The best shape of cluster for the Kondo–Heisenberg model on the square lattice at n = 1

Spin-½ electrons move on an infinite two-dimensional lattice. Each site i also has a localized spin ½, labelled i′. The bond vectors, in the lattice basis, are (1,0), (0,1). Each site has four bonds.

  H = Σ_bonds [−t T_ij + J′ S_i′·S_j′] + Σ_sites J_K S_i·S_i′,

with T_ij = Σ_σ (c†_iσ c_jσ + h.c.) and S_i the spin at i. Here t = 1, J′ = 1 and J_K = −8. There is n = 1 electron per site, and e is the ground-state energy per site.

Which of these clusters of four sites gives the highest lower bound on e? Sites are named by position, so 10 is the site at (1,0).
  (a) 01 02 10 11
  (b) 00 01 02 11
  (c) 00 01 10 11

Bounds are rounded outwards (lower ones down, upper ones up). Gaps come from the printed numbers.

Averaging a ground state over the lattice's symmetries keeps its energy and gives equivalent terms equal means. So if a cluster operator h has the same total coefficient, for each type of term, as one cell of H, then e = ⟨h⟩, which is at least the lowest level λ of h over all sectors of particle number and Sᶻ. Particle–hole symmetry makes a chemical potential unnecessary. A cluster's means refer to the lowest state of h, or to a mixture if there are several. A cell has two bonds, so with the sites numbered as listed, equal weights are:
cluster | bonds | shape | weight of a bond | of a site
(a) | 12 14 34 | path | 2/3 | 1/4
(b) | 12 23 24 | star | 2/3 | 1/4
(c) | 12 13 24 34 | 4-ring | 1/2 | 1/4

Upper bounds come from trial states. Uncorrelated sites, filled at random so as to minimize just the on-site terms, have energy −2. A Fermi sea among frozen local spins (hardly any net spin) gives e ≤ −3.2312. Separate strips holding 4/5 of the bonds, in matrix-product states of bond dimension 50, give e ≤ −3.0281. A gap is the distance from a lower bound to −3.2312, relative to the energy −2 + 3.2312 = 1.2312 gained over the uncorrelated sites.

N lists the particle numbers in one optimal mixture, with uncertified probabilities.
cluster | equal weights | optimized weights | gap | N | seconds
(a) | −4.7908 | −4.5365 | 106% | 4 | 0.2
(b) | −4.3208 | −3.9995 | 62% | 2 (0.008), 3 (0.047), 4 (0.889), 5 (0.047), 6 (0.009) | 0.2
(c) | −4.1326 | −4.1326 | 73% | 4 | 0.1

Cluster (b) is best after optimization, while with equal weights (c) is best. More bonds do not settle it: (c) has 4, against 3 in (b). Reweighting helps (b) most, by 0.3213.

The weights of (a) round to
  h = −(T_12 + T_34)/2 − T_14 − 7.44(S_1·S_1′ + S_4·S_4′)/2 − 0.56(S_2·S_2′ + S_3·S_3′)/2 + (S_1′·S_2′ + S_3′·S_4′)/2 + S_1′·S_4′.
With 0, 1, 2, … electrons the lowest levels are about −1.00, −2.69, −4.11, −4.33, −4.536, −4.33, −4.11, −2.69, −1.00. The proved minimum gives e ≥ −4.5365.

For (b), h is the sum over rows of the coefficient times the average of the operators.
operators | equal share | mean at equal shares (uncertified) | optimized coefficient, rounded
S_i·S_i′, total −8:
  S_1·S_1′, S_3·S_3′, S_4·S_4′ | 3/4 | 0.20 | 0
  S_2·S_2′ | 1/4 | 0.11 | −8
The terms that leave no choice add −2(T_12 + T_23 + T_24)/3 + 2(S_1′·S_2′ + S_2′·S_3′ + S_2′·S_4′)/3.
The levels are about −0.83, −3.36, −3.999, −3.999, −3.999, −3.999, −3.999, −3.36, −0.83. The proved minimum gives e ≥ −3.9995. Equal weights let ⟨S_1·S_1′⟩ exceed ⟨S_2·S_2′⟩ by 0.09, and the optimum brings both to about 0.16.

The gap 0.7683 of (b) splits among the terms of H by the difference of their uncertified means:
term | coefficient per site | mean in the bound | in the best trial state | part of the gap
T_ij | −2 | 0.9690 | 0.5851 | 0.7678
S_i·S_i′ | −8 | 0.1638 | 0.1951 | −0.2504
S_i′·S_j′ | 2 | −0.3754 | −0.2500 | 0.2508
These approximate parts add up to 0.7682.

Two shapes can share H, each adding its own λ. Pairing (b) with (c) gives −3.9994, and pairing it with (a) gains nothing at this precision.

Result: −3.9994 ≤ e ≤ −3.2312, a gap of 62%. The lower bound comes from pairing (b) with (c), by a separate certificate that is not shown.

With J_K and J′ tripled, the optimized bounds become (a) −9.2519, (b) −8.7897 and (c) −9.0929, so the lead is unchanged.